SU(4) electrons at fillings 1/3, 4/5 and 7/3 of the n = 1 Landau level, with Yukawa repulsion

Electrons with four degenerate flavours on the infinite plane are confined to the n = 1 Landau level, with ν particles per flux quantum. Lengths are in magnetic lengths ℓ, and energies in e²/ℓ. The pair potential is v(r) = exp(−2r)/r, with transform v̂(k) = 2π/√(k² + 4). The level's form factor is F = 1 − (1/2)x, with x = k². We bound ε, the least interaction energy per particle less the uniform mean field, over all flavour states, in this projected model.

Bounds are rounded outwards: lower ones and their terms down, and upper ones (the trial states' energies) up. Gaps and percentages come from the printed numbers.

The guiding centres Rⱼ have a structure factor s = ⟨|Σⱼ exp(ik·Rⱼ)|²⟩/N ≥ 0, averaged over angles and without the mean density's peak. Write x = k² and [f] = ∫s f exp(−x/2) dx. A particle has on average aₘ = 2ν − 2(−1)ᵐ + [Lₘ] ≥ 0 partners of relative angular momentum m, with Laguerre's Lₘ(x). Swapping a pair's flavours gives −(−1)ᵐ, so the SU(4) generators' structure factor, also nonnegative, has moments [Lₘ]′ = 15/2 − (5/4)aₘ for even m and −15/2 + (3/4)aₘ for odd m. Pairs of holes can't be negative in number either, so aₘ ≥ 20 − 40/ν for odd m and 12 − 24/ν for even m. With U = (1 − (1/2)x)² v̂/(4π), ε = ε₀ + [U]/2, where ε₀ = −½∫U exp(−x/2) dx = −0.172122, rounded down. Since s ≥ 0, any W ≤ U has [W] ≤ [U], and any Y ≥ 0 has [Y] ≥ 0. A certificate is a W whose moment the constraints bound from below. Interval arithmetic proves each inequality for all x > 0.

ν = 1/3.
W = 0.077375L₀ + 0.0767L₂ + 0.007L₃ = 0.161075 − 0.1744x + 0.0977x²/2 − 0.007x³/6 ≤ U
Y = 0.0001L₀ ≥ 0

x | 0.5 | 1 | 2.5 | 4 | 9.3 | 15
U | 0.1326 | 0.0559 | 0.0123 | 0.1768 | 1.827 | 4.846
W | 0.0859 | 0.0344 | 0.0122 | 0.1704 | 1.826 | 4.599
Y | 0.0001 | 0.0001 | 0.0001 | 0.0001 | 0.0001 | 0.0001

So [W] − [Y]′ = 0.2934 − 0.32215ν + 0.0775a₀ + 0.0767a₂ + 0.007a₃, and ε ≥ −0.17213 + 0.09300 = −0.07913.

ν = 4/5.
W = 0.069L₀ + 0.068L₂ + 0.004L₃ = 0.141 − 0.148x + 0.08x²/2 − 0.004x³/6 ≤ U

x | 0.5 | 1 | 2.1 | 4 | 7 | 10 | 18.6
U | 0.1326 | 0.0559 | 0.0005 | 0.1768 | 0.9422 | 2.138 | 7.246
W | 0.0769 | 0.0323 | 0.0004 | 0.1463 | 0.8363 | 1.994 | 6.937

So [W] = 0.266 − 0.282ν + 0.069a₀ + 0.068a₂ + 0.004a₃, and ε ≥ −0.17213 + 0.02020 = −0.15193.

ν = 7/3. No short certificate was found that gains much.

Upper bounds come from Hartree–Fock states with full flavours and one partly filled. Uniform occupation f of a flavour gives its particles fε₀. Three crystals that converged poorly are left out.

State | ν = 1/3 | ν = 4/5 | ν = 7/3
uniform occupation | −0.0573 | −0.1376 | −0.1557
stripes | −0.0677 (period 4.8) | −0.1402 (period 4.9) | −0.1572 (period 4.8)
triangular Wigner crystal | −0.0679 | −0.1410 (of holes) | −0.1572
triangular crystal of 2-particle bubbles | −0.0679 | – | −0.1572

Optimized lower bounds follow, first from the pair constraints up to a given m, and last with one group of them left out.

Constraints | ν = 1/3 | ν = 4/5 | ν = 7/3 | Time
s ≥ 0 alone | −0.1722 | −0.1722 | −0.1722 | –
m ≤ 1 | −0.1722 | −0.1722 | −0.1722 | 0.03 s
m ≤ 3 | −0.0787 | −0.1511 | −0.1722 | 0.05 s
m ≤ 5 | −0.0787 | −0.1494 | −0.1722 | 0.1 s
m ≤ 7 | −0.0787 | −0.1493 | −0.1722 | 0.09 s
m ≤ 11 | −0.0784 | −0.1492 | −0.1722 | 0.2 s
m ≤ 15 | −0.0784 | −0.1492 | −0.1722 | 0.2 s
m ≤ 19 | −0.0784 | −0.1492 | −0.1722 | 0.2 s
m ≤ 19 without aₘ ≥ 0 | −0.1722 | −0.1722 | −0.1722 | –
m ≤ 19 without the flavour channel | −0.0784 | −0.1492 | −0.1722 | –
m ≤ 19 without hole pairs | – | – | −0.1722 | –

With gaps relative to the best trial energy:
At ν = 1/3, −0.0784 ≤ ε ≤ −0.0679 (15%); at maximal polarization, the pair constraints of the one partly filled flavour give ε ≥ −0.0781.
At ν = 4/5, −0.1492 ≤ ε ≤ −0.1410 (5.8%); at maximal polarization, the pair constraints of the one partly filled flavour give ε ≥ −0.1416.
At ν = 7/3, −0.1722 ≤ ε ≤ −0.1572 (9.5%); at maximal polarization, the pair constraints of the one partly filled flavour give ε ≥ −0.1587.

The first amplitudes at the relaxations' optima are uncertified, and 0 means under 0.0005. They're left out for ν = 7/3.

m | 0 | 1 | 2 | 3 | 4 | 5 | 6 | 7
pseudopotential Vₘ | 0.115 | 0.0220 | 0.0911 | 0.0151 | 0.00428 | 0.00148 | 0.000579 | 0.000246
ν = 1/3: aₘ with pair constraints | 0 | 0.06 | 0 | 0 | 0.09 | 5.35 | 0.63 | 0
in the best trial state | 0 | 1.04 | 0 | 0.37 | 0 | 1.08 | 0 | 1.63
ν = 4/5: aₘ with pair constraints | 0 | 3.07 | 0 | 0.94 | 4.30 | 0 | 0 | 4.84
in the best trial state | 0 | 3.00 | 0 | 3.04 | 0 | 3.18 | 0 | 3.35